Frustrating spins 1/2 on a pair of butterflies linked at the bodies

All 8 sites have spin s = 1/2. H = Σ J Sᵢ·Sⱼ over 12 bonds:
J = 4 on 1–5
J = 1 on 1–3, 1–4, 2–3, 2–4, 5–6, 5–7, 5–8
J = x on 1–2, 2–6, 6–7, 6–8
As x rises from 0, bound the first point x* at which the ground state's total spin changes.

Bounds are rounded outwards (lower ones down, upper ones up), and the intercepts and slopes of the states' lines are rounded up. Percentages come from the printed bounds.

Write H = A + xB. For x ≤ 0, Lieb–Mattis applies to the sublattices {1,2,6,7,8} and {3,4,5}, of spins 5×1/2 = 5/2 and 3×1/2 = 3/2, so S = 1. Let E be the lowest energy with S = 1, and F that of the other 4 sectors. Certified diagonalization (<0.1 s) gives, at x = 0:
S | multiplets | energy ≥ | slope ⟨B⟩ ≤
0 | 14 | −4.343 | −0.944
1 | 28 | −4.624 | 0.808
2 | 20 | −4.228 | 0.582
3 | 7 | −2.653 | 0.799
4 | 1 | 2.749 | 1.001

Split B into solvable pieces, with S(…) summing spins:
  S₆·S(2,7,8) ≥ −(1/2)×(3/2 + 1) = −1.25
  S₁·S₂ ≥ −(1/2)×(1/2 + 1) = −0.75
So B ≥ −1.25 − 0.75 = −2. By Weyl, F ≥ −4.343 − 2x while E's state at x = 0 gives E ≤ −4.623 + 0.808x, so x* ≥ 0.28/2.808 ≥ 0.0997.

E and F are concave, so they lie above their chords and below their states' lines ⟨A⟩ + x⟨B⟩. The spin holds while one of E's lines is under F's chords, and has changed once one of F's lines is under E's chords. A coarse scan first finds the spin changed at x = 0.5, so start there.
x = 0.5: E ≥ −4.622 with line −4.116 − 1.01x, and F ≥ −4.854 (S = 0) with line −4.314 − 1.078x.
  −4.623 + 0.808x minus F's chord is −0.28 at 0 and 0.635 at 0.5, so x* ≥ 0.5×0.28/0.915 ≥ 0.15.
  −4.314 − 1.078x minus E's chord is 0.31 at 0 and −0.231 at 0.5, so x* ≤ 0.5×0.31/0.541 ≤ 0.29.
x = 0.2: E ≥ −4.471 with line −4.6 + 0.652x, and F ≥ −4.539 (S = 0) with line −4.336 − 1.013x.
  −4.6 + 0.652x minus F's chord is −0.257 at 0 and 0.0694 at 0.2, so x* ≥ 0.2×0.257/0.3264 ≥ 0.1574.
  −4.336 − 1.013x minus E's chord is 0.288 at 0 and −0.0676 at 0.2, so x* ≤ 0.2×0.288/0.3556 ≤ 0.1620.
x = 0.16: E ≥ −4.4985 with line −4.6147 + 0.727x, and F ≥ −4.4987 (S = 0) with line −4.3382 − 1.0022x.
  −4.6147 + 0.727x minus F's chord is −0.2717 at 0 and 0.00032 at 0.16, so x* ≥ 0.16×0.2717/0.27202 ≥ 0.1598.
  −4.3382 − 1.0022x minus E's chord is 0.2858 at 0 and −0.000052 at 0.16, so x* ≤ 0.16×0.2858/0.285852 ≤ 0.1600.

So 0.1598 ≤ x* ≤ 0.1600. The width is 0.13% of the lower end, and Weyl's bound reached 62% of that end. To first order in x, S = 0 would cross at (−4.343 + 4.624)/(0.808 + 0.944) ≈ 0.160. Classical spins start to cant near 0.237. Further diagonalization finds a ground state with S = 0 at x = 0.161, 0.5, 1, 1.5, 2, 3 and 5; S = 1 at x = 10.